Three proposed lower bounds for three attracting masses, 1, 3 and 5

In the 3D continuum (ħ = 1), three particles with masses 1, 3 and 5 have
H = p₁²/2 + p₂²/6 + p₃²/10 − 5/r₁₂ − 2/r₁₃ − 2/r₂₃.
E is the bottom of the spectrum at zero total momentum.
Test these claims.
(a) The local energy of exp(−15r₁₂/4 − 5r₁₃/3 − 15r₂₃/4) is −355/24 − (25/4)·cos θ₁ − (75/16)·cos θ₂ − (5/4)·cos θ₃, with θᵢ the angle at i. A triangle's cosines sum to at most 3/2, at 60°, so E ≥ −355/24 − (25/4 + 75/16 + 5/4)/2.
(b) E is concave in the inverse masses and couplings, so they may be replaced by their means, 23/45 and 3. Hall and Post's bound then gives E ≥ −(9/8)·3²/(23/45).
(c) Replace each −g/r by its tangent in r², −3g/(2d) + gr²/(2d³), with g/d³ = 3mᵢmⱼ. All six modes then have frequency √27, so E ≥ 3√27 − 1.5·(225^(1/3) + 60^(1/3) + 180^(1/3)).

Final and intermediate bounds are rounded outwards (lower ones down, upper ones up) unless marked otherwise, with their coefficients rounded in the safe direction. The gap comes from the printed bounds.

1. A trial state. Any state's mean energy bounds E from above. Put r₁₂ = x + y, r₁₃ = x + z, r₂₃ = y + z, with volume r₁₂r₁₃r₂₃ dx dy dz. For the weight exp(−αx − βy − γz), let Π = αβγ. In units of 1/Π³, the overlap (the integral of 1) is 2(α + β + γ)(αβ + αγ + βγ) − 4Π, and the integral of 1/r₁₂ is 2α²β² + (α + β + γ)Π. By parts, ψ = e^(−F) has ⟨p²⟩ = ⟨∇²F⟩/2. Take ψ = exp(−3r₁₂/2 − r₁₃ − 2r₂₃).
ψ² has (α, β, γ) = (5, 7, 6), Π = 210 and overlap 2·18·107 − 4·210 = 3012. 1/r₁₂ gives 2·35² + 3780 = 6230, 1/r₁₃ gives 2·30² + 3780 = 5580 and 1/r₂₃ gives 2·42² + 3780 = 7308.
Then p₁² gives (3/2)·6230 + 5580 = 14925, p₂² gives (3/2)·6230 + 2·7308 = 23961 and p₃² gives 5580 + 2·7308 = 20196. The kinetic energy is (1/2)·14925 + (1/6)·23961 + 0.1·20196 = 13475.6 and the net attraction is 5·6230 + 2·5580 + 2·7308 = 56926.
Multiplying the exponents by λ gives ⟨H⟩ ≤ 4.4740λ² − 18.899λ. At λ ≈ 2.112, E ≤ −18.899²/(4·4.4740) ≤ −19.95.

2. A bound that holds. Each of these momenta is conjugate to its pair's separation, and is squared using p₁ + p₂ + p₃ = 0:
k₁₂ = 0.72p₁ − 0.28p₂, k₁₂² = 0.72p₁² + 0.28p₂² − 0.2016p₃²
k₁₃ = 0.6p₁ − 0.4p₃, k₁₃² = 0.6p₁² − 0.24p₂² + 0.4p₃²
k₂₃ = p₂/3 − 2p₃/3, k₂₃² = −2p₁²/9 + p₂²/3 + 2p₃²/3
The kinetic energy is at least 0.565k₁₂² + 0.224k₁₃² + 0.186k₂₃², term by term:
p₁²: 0.72·0.565 + 0.6·0.224 − (2/9)·0.186 ≤ 1/2
p₂²: 0.28·0.565 − 0.24·0.224 + (1/3)·0.186 ≤ 1/6
p₃²: −0.2016·0.565 + 0.4·0.224 + (2/3)·0.186 ≤ 0.1
As ak² − g/r ≥ −g²/(4a), E ≥ −(25/0.565 + 4/0.224 + 4/0.186)/4 ≥ −20.91.

3. The claims.
(a) comes to about −20.89, which the bounds here don't decide. The argument fails. With unequal weights the equilateral triangle isn't the worst: the cosine terms reach 25/4 + 75/16 − 5/4 ≈ 9.688, not 6.094.
(b) comes to −19.81 (rounded down), and is false: the trial state lies at least 0.14 below it. Concavity runs the other way: the symmetric system is the mean of the six relabellings of this one, so its energy is at least E.
(c) comes to −7.88 (rounded down), and is false: the trial state lies at least 12.07 below it. −1/r is concave in r², so its tangents lie above it, and the number is an upper bound.

Result: −20.91 ≤ E ≤ −19.95. The gap is 4.8% of the trial state's total binding, 19.95.